Cutting a C₂₁H₁₅ radical with four hexagons into fragments: lower bounds in the extended Hubbard model

The molecule is C₂₁H₁₅, with the SMILES [CH2]c1cccc2c1c(C=C)cc1c3ccccc3ccc21. Its 21 carbons, numbered in that order, have one π orbital each, and the 24 bonds are 1–2–…–10, 11–12–…–21, 2–7, 6–21, 8–11, 12–21 and 13–18. The Hamiltonian is H = −t Σ hᵢⱼ + U Σ nᵢ↑nᵢ↓ + V Σ (nᵢ − 1)(nⱼ − 1), where hᵢⱼ = Σσ (c†ᵢσ cⱼσ + h.c.) hops along a bond. Here t = 1, U = 8 and V = 1 on the bonds, so energies are in units of t.

We bound E₀, the lowest energy of this finite lattice model with 21 π electrons, using interacting pieces of at most six atoms.

Bounds are rounded outwards (lower ones down, upper ones up, after a tiny safety margin that can shift even round values). Gaps and percentages come from the printed numbers.

From above, the best determinant found gives −6.638 and a matrix-product state of bond dimension 300 gives E₀ ≤ −8.428, with a hopping energy of −15.8. For a lower bound, put xᵢ = nᵢ − 1 and qᵢ = xᵢ²/2. Since Σxᵢ = 0, the on-site terms equal 8Σqᵢ. If H is cut into pieces, E₀ is at least the sum of their lowest eigenvalues, each taken over all electron numbers N and spins S (Anderson's bound).

Start with the bonds. Each term is shared equally among those of the 24 pieces that contain it. Like pieces share a row.

piece | how many | N, S | energy ≥
−h₁₂ + 8q₁ + (8/3)q₂ + x₁x₂ | 1 | 2, 0 | −0.7820
−h₂₃ + (8/3)q₂ + 4q₃ + x₂x₃ | 9 | 2, 0 | −1.1488
−h₂₇ + (8/3)(q₂ + q₇) + x₂x₇ | 7 | 2, 0 | −1.3334
−h₃₄ + 4(q₃ + q₄) + x₃x₄ | 6 | 2, 0 | −1.0001
−h₉,₁₀ + 4q₉ + 8q₁₀ + x₉x₁₀ | 1 | 2, 0 | −0.7016

So E₀ ≥ −0.7820 − 9×1.1488 − 7×1.3334 − 6×1.0001 − 0.7016 = −27.1572. The pieces' ground states disagree: ⟨q₂⟩ is 0.066 in {1, 2} but 0.154 in {2, 7} (the trial state has 0.060). Moving a little of a term to the piece where it contributes the higher energy raises the sum.

The next table tunes the shares, then adds a free-electron piece that spans the whole graph (its minimum is −Σ|one-electron levels|), and then lets overlapping pieces trade terms Sᵢ·Sⱼ, xᵢxⱼ and longer hops that cancel in the sum. A piece that lies inside a larger one is dropped. A linking piece is a bond that those rings miss, with its neighbours if that makes at most six.

pieces | how many | atoms in each | equal | tuned | free piece | trades | gap/hopping energy | seconds
bonds | 24 | 2 | −27.16 | −26.61 | −21.52 | −21.52 | 83% | 4.4
stars (an atom and its neighbours) | 19 | 3–4 | −14.21 | −10.74 | −10.74 | −10.65 | 14% | 6.0
connected triples | 35 | 3 | −16.22 | −13.21 | −13.21 | −13.15 | 30% | 15
hexagons with linking pieces | 6 | 4–6 | −12.16 | −11.39 | −11.39 | −11.32 | 18% | 15
connected sets of four | 60 | 4 | −15.67 | −10.39 | −10.39 | −10.07 | 10% | 220
bonds with all their neighbours | 22 | 4–6 | −13.48 | −9.82 | −9.82 | −9.55 | 7.1% | 140

For the bonds with all their neighbours, the three steps remove 72%, 0% and 5% of the equal shares' gap. The stars end above the hexagons with linking pieces, although the latter have up to six atoms.

Here is a whole certificate on the hexagons with linking pieces, with the shares from the column “tuned” rounded. A piece's slack is its mean in the trial state less its bound.

piece | copies | N, S | energy ≥ | slack
−h₁₂ − 0.5h₂₃ − 0.9h₂₇ + 8q₁ + 8.3q₂ + 1.3q₇ + x₁x₂ + 0.9x₂x₃ + 0.7x₂x₇ | 1 | 4, 1 | −1.064 | 0.219
−0.5h₂₃ − 0.1h₂₇ − (h₃₄ + h₄₅ + h₅₆) − 0.3h₆₇ − 0.3q₂ + 8(q₃ + q₄ + q₅) + 2.6q₆ + 2q₇ + 0.1x₂x₃ + 0.3x₂x₇ + x₃x₄ + x₄x₅ + x₅x₆ + 0.4x₆x₇ | 1 | 5, 1/2 or 7, 1/2 | −1.772 | 0.344
−0.7h₆₇ − (h₆,₂₁ + h₁₁,₁₂) − 0.3h₇₈ − 0.6h₈,₁₁ − 0.5h₁₂,₂₁ + 5.4q₆ + 3.5q₇ + 0.7q₈ + 8q₁₁ + 3.1q₁₂ + 5.1q₂₁ + 0.6x₆x₇ + x₆x₂₁ + x₁₁x₁₂ + 0.2x₇x₈ + 0.3x₈x₁₁ + 0.7x₁₂x₂₁ | 1 | 6, 0 | −2.126 | 0.827
−0.7h₇₈ − (h₈₉ + h₉,₁₀) − 0.4h₈,₁₁ + 1.2q₇ + 7.3q₈ + 8(q₉ + q₁₀) + 0.8x₇x₈ + x₈x₉ + x₉x₁₀ + 0.7x₈x₁₁ | 1 | 5, 1/2 | −1.342 | 0.193
−(h₁₂,₁₃ + h₁₈,₁₉ + h₁₉,₂₀ + h₂₀,₂₁) − 0.5h₁₂,₂₁ − 0.6h₁₃,₁₈ + 4.9q₁₂ + 5.6q₁₃ + 4.3q₁₈ + 8(q₁₉ + q₂₀) + 2.9q₂₁ + x₁₂x₁₃ + x₁₈x₁₉ + x₁₉x₂₀ + x₂₀x₂₁ + 0.3x₁₂x₂₁ + 0.6x₁₃x₁₈ | 1 | 6, 0 | −2.615 | 0.990
−(h₁₃,₁₄ + h₁₄,₁₅ + h₁₅,₁₆ + h₁₆,₁₇ + h₁₇,₁₈) − 0.4h₁₃,₁₈ + 2.4q₁₃ + 8(q₁₄ + q₁₅ + q₁₆ + q₁₇) + 3.7q₁₈ + x₁₃x₁₄ + x₁₄x₁₅ + x₁₅x₁₆ + x₁₆x₁₇ + x₁₇x₁₈ + 0.4x₁₃x₁₈ | 1 | 6, 0 | −2.515 | 0.433

So E₀ ≥ −1.064 − 1.772 − 2.126 − 1.342 − 2.615 − 2.515 = −11.434. The slacks add up to 3.006, which is this certificate's gap, and 33% of that lies in the piece on {12, 13, 18, 19, 20, 21}. The best entry in the table of all the cuts gives −9.55 ≤ E₀ ≤ −8.428.